Choosing moments to bound the energy of a 16-site piece of the square lattice in the attractive Hubbard model

The sites, with one orbital each, lie on a square grid:

 1   2   3   4
 5       6   7   8
 9  10      11  12
13  14  15  16

The 19 nearest-neighbour bonds are 1–2–3–4, 6–7–8, 9–10, 11–12, 13–14–15–16, 1–5, 3–6, 4–7, 5–9, 7–11, 8–12, 9–13, 10–14 and 11–16. The Hamiltonian is H = −t Σ hᵢⱼ + U Σ nᵢ↑nᵢ↓, where hᵢⱼ = Σσ (c†ᵢσ cⱼσ + h.c.) hops along a bond. Here t = 1 and U = −4, so energies are in units of t.

E₀ is the lowest energy of this finite lattice model with 16 electrons. Which of 11 families of constraints raise a lower bound on it most cheaply?

Bounds are rounded outwards (lower ones down, upper ones up). Unless stated otherwise, gaps and percentages come from the printed numbers.

The one-electron levels are ±2.569, ±2.286, ±1.884, ±1.339, ±1.223, ±0.544, ±0.203 and 0 (twice), so 16 free electrons leave an open shell, with two in the two orbitals at 0, at a total of −20.10. With the interaction, the best determinant found gives E₀ ≤ −39.803, and a matrix-product state of bond dimension 200 gives E₀ ≤ −41.644. Their difference, 1.841, serves as the correlation energy.

A ground state makes the matrix ⟨A†B⟩ positive semidefinite for A, B in any list of operators, and has ⟨A†(Σnᵢ − 16)⟩ = 0, so the least ⟨H⟩ under these conditions is a lower bound. The first list has 1, cᵢσ, nᵢ, nᵢ↑nᵢ↓, cᵢ↑cᵢ↓, the spins Sᵢ and their adjoints. Averaging over spin rotations, particle–hole conjugation and the four permutations of the sites that preserve H leaves 435 unknown moments, and the bound is −52.096, which up to rounding is the free value plus U for eight pairs. No state has the optimal moments found. They make site 11 empty, single and double with probabilities p₀ = 0.500, p₁ = 0.000 and p₂ = 0.500, for which Cauchy–Schwarz limits √(⟨h₇,₁₁⟩² + ⟨h₁₁,₁₂⟩² + ⟨h₁₁,₁₆⟩²) to √(8p₁)(√p₀ + √p₂) = 0.00, yet they have √(0.354² + 1.135² + 1.416²) = 1.85.

At site 3 the equations of motion are
  [c₃↑, H] = −c₂↑ − c₄↑ − c₆↑ − 4n₃↓c₃↑,
  [n₃↓c₃↑, H] = −4n₃↓c₃↑ − (n₃↓c₂↑ − S⁻₃c₂↓ + c†₂↓c₃↑c₃↓) − (n₃↓c₄↑ − S⁻₃c₄↓ + c†₄↓c₃↑c₃↓) − (n₃↓c₆↑ − S⁻₃c₆↓ + c†₆↓c₃↑c₃↓).
They suggest some of these 11 candidates, each taken together with adjoints, spin-rotated images and i ↔ j:
- Hubbard operators: nᵢ↓cᵢ↑ on the 16 sites
- bond hops: c†ᵢσ cⱼσ′ on the 19 bonds
- spin-dressed electrons: Sᶻᵢcⱼ↑ + S⁻ᵢcⱼ↓ on the 19 bonds
- charge-dressed electrons: nᵢcⱼ↑ on the 19 bonds
- pair-dressed holes: c†ⱼ↓cᵢ↑cᵢ↓ on the 19 bonds
- spin-3/2 operators: S⁺ᵢcⱼ↓ on the 19 bonds
- spin-dressed Hubbard operators: Sᶻᵢ(nⱼ↓ − ½)cⱼ↑ + S⁻ᵢ(nⱼ↑ − ½)cⱼ↓ on the 19 bonds
- distant spin dressings: Sᶻᵢcₖ↑ + S⁻ᵢcₖ↓ on the 23 pairs i, k two bonds apart
- distant pair dressings: c†ₖ↓cᵢ↑cᵢ↓ on the 23 pairs i, k two bonds apart
- two-site density matrices: ρ ⪰ 0 on the 19 bonds
- three-site density matrices: ρ ⪰ 0 on the 29 connected triples

Each round tries every candidate left. The table gives the share of the remaining gap that it closes, and in brackets the moments that it adds. Of those that close at least 2% and a third of the round's largest share, the best per added moment is kept. A row ends when its family is kept, and too large means over 3500 moments. Nothing tried in round 6 reaches 2%, so we stop there. Figures for sets whose bounds aren't printed use unrounded values.

candidate | round 1 | round 2 | round 3 | round 4 | round 5 | round 6
Hubbard operators | 81% (135) | 74% (120)
bond hops | 66% (602) | 55% (602) | 0% (602) | 8% (496) | 1% (496) | <0.1% (496)
spin-dressed electrons | 42% (399) | 19% (384) | 10% (568) | 29% (466)
charge-dressed electrons | 0% (399) | 16% (384) | 14% (568) | 19% (466) | 12% (822) | too large
pair-dressed holes | 0% (366) | 18% (366) | 11% (550) | 22% (466) | 19% (822)
spin-3/2 operators | 0% (255) | 8% (240) | 0% (240) | 5% (178) | 3% (178) | 0.2% (178)
spin-dressed Hubbard operators | 14% (439) | 40% (424) | 11% (568) | 15% (466) | 12% (822) | too large
distant spin dressings | 0% (477) | 10% (477) | 15% (681) | 14% (641) | 14% (1095) | too large
distant pair dressings | 0% (509) | 9% (509) | 11% (713) | 14% (673) | 9% (1093) | too large
two-site density matrices | 29% (15)
three-site density matrices | 62% (749) | 46% (734) | 28% (700)

round | added | moments | largest block | seconds for the kept set | E₀ ≥ | gap/correlation energy
1 | two-site density matrices | 450 | 15 | 0.2 | −49.026 | 401%
2 | Hubbard operators | 570 | 28 | 0.2 | −43.589 | 106%
3 | three-site density matrices | 1270 | 28 | 1.9 | −43.054 | 77%
4 | spin-dressed electrons | 1736 | 58 | 2.6 | −42.643 | 54%
5 | pair-dressed holes | 2558 | 88 | 7.7 | −42.455 | 44%

The pair-dressed holes work together with the two-site density matrices: they raise the bound by under 0.001 in round 1, but by 1.306 in round 2. Once the Hubbard operators are in, the gain from bond hops falls from 4.026 to under 0.001. Leaving one family out of the final set multiplies its gap by 1.00 (two-site density matrices), 3.2 (Hubbard operators), 1.80 (three-site density matrices), 1.35 (spin-dressed electrons) and 1.23 (pair-dressed holes).

Here are some uncertified moments of the optima found, beside the symmetry-averaged trial state's. Some spin correlations are left out.

moment | round 1 | round 2 | round 5 | trial state
⟨n₃⟩ | 1.000 | 1.000 | 1.000 | 0.999
⟨n₄⟩ | 1.000 | 1.000 | 1.000 | 1.003
⟨n₇⟩ | 1.000 | 1.000 | 1.000 | 0.999
⟨n₈⟩ | 1.000 | 1.000 | 1.000 | 1.001
⟨n₁↑n₁↓⟩ | 0.447 | 0.409 | 0.401 | 0.399
⟨n₂↑n₂↓⟩ | 0.447 | 0.415 | 0.403 | 0.402
⟨n₃↑n₃↓⟩ | 0.447 | 0.398 | 0.390 | 0.388
⟨n₄↑n₄↓⟩ | 0.468 | 0.439 | 0.424 | 0.426
⟨n₅↑n₅↓⟩ | 0.447 | 0.414 | 0.403 | 0.401
⟨n₇↑n₇↓⟩ | 0.468 | 0.393 | 0.385 | 0.380
⟨n₈↑n₈↓⟩ | 0.463 | 0.428 | 0.420 | 0.414
⟨h₁₂⟩ | 1.221 | 1.048 | 1.018 | 0.973
⟨h₁₅⟩ | 1.227 | 1.047 | 1.017 | 1.001
⟨h₂₃⟩ | 1.227 | 0.958 | 0.964 | 0.925
⟨h₃₄⟩ | 0.927 | 0.840 | 0.795 | 0.748
⟨h₄₇⟩ | 0.941 | 0.806 | 0.789 | 0.773
⟨h₅₉⟩ | 1.177 | 0.961 | 0.963 | 0.897
⟨h₇₈⟩ | 0.975 | 0.775 | 0.746 | 0.676
⟨S₁·S₂⟩ | – | – | −0.068 | −0.065
⟨S₁·S₅⟩ | – | – | −0.068 | −0.067
⟨S₂·S₃⟩ | – | – | −0.061 | −0.060
⟨S₃·S₄⟩ | – | – | −0.044 | −0.043
⟨S₄·S₇⟩ | – | – | −0.044 | −0.045
⟨S₅·S₉⟩ | – | – | −0.061 | −0.057

With the multipliers checked in interval arithmetic, the families kept give −42.455 ≤ E₀ ≤ −41.644. For other values of U, here is the bracket with the first list and Hubbard operators, and the share of it that one more family closes.

U | −8 | −2 | 1 | 2 | 4 | 8 | 16
E₀ ≤ | −69.715 | −29.678 | −16.588 | −13.678 | −9.633 | −5.715 | −3.041
E₀ ≥ | −71.750 | −30.871 | −17.125 | −14.871 | −11.589 | −7.750 | −4.451
bond hops | 0% | 0% | 0% | 0% | 0% | 0% | 0%
spin-dressed electrons | 10% | 10% | 52% | 54% | 54% | 55% | 58%
charge-dressed electrons | 16% | 10% | 6% | 8% | 12% | 15% | 15%
pair-dressed holes | 14% | 8% | 3% | 4% | 4% | 4% | 2%
spin-3/2 operators | 0% | 0% | 0% | 0% | 0% | 0% | 0%
spin-dressed Hubbard operators | 11% | 9% | 7% | 10% | 19% | 40% | 57%
distant spin dressings | 7% | 26% | 56% | 48% | 39% | 28% | 16%
distant pair dressings | 7% | 14% | 17% | 9% | 4% | 1% | 0.2%
two-site density matrices | 0% | 0% | 0% | 0% | 0% | 0% | 0%
three-site density matrices | 35% | 24% | 27% | 24% | 27% | 35% | 42%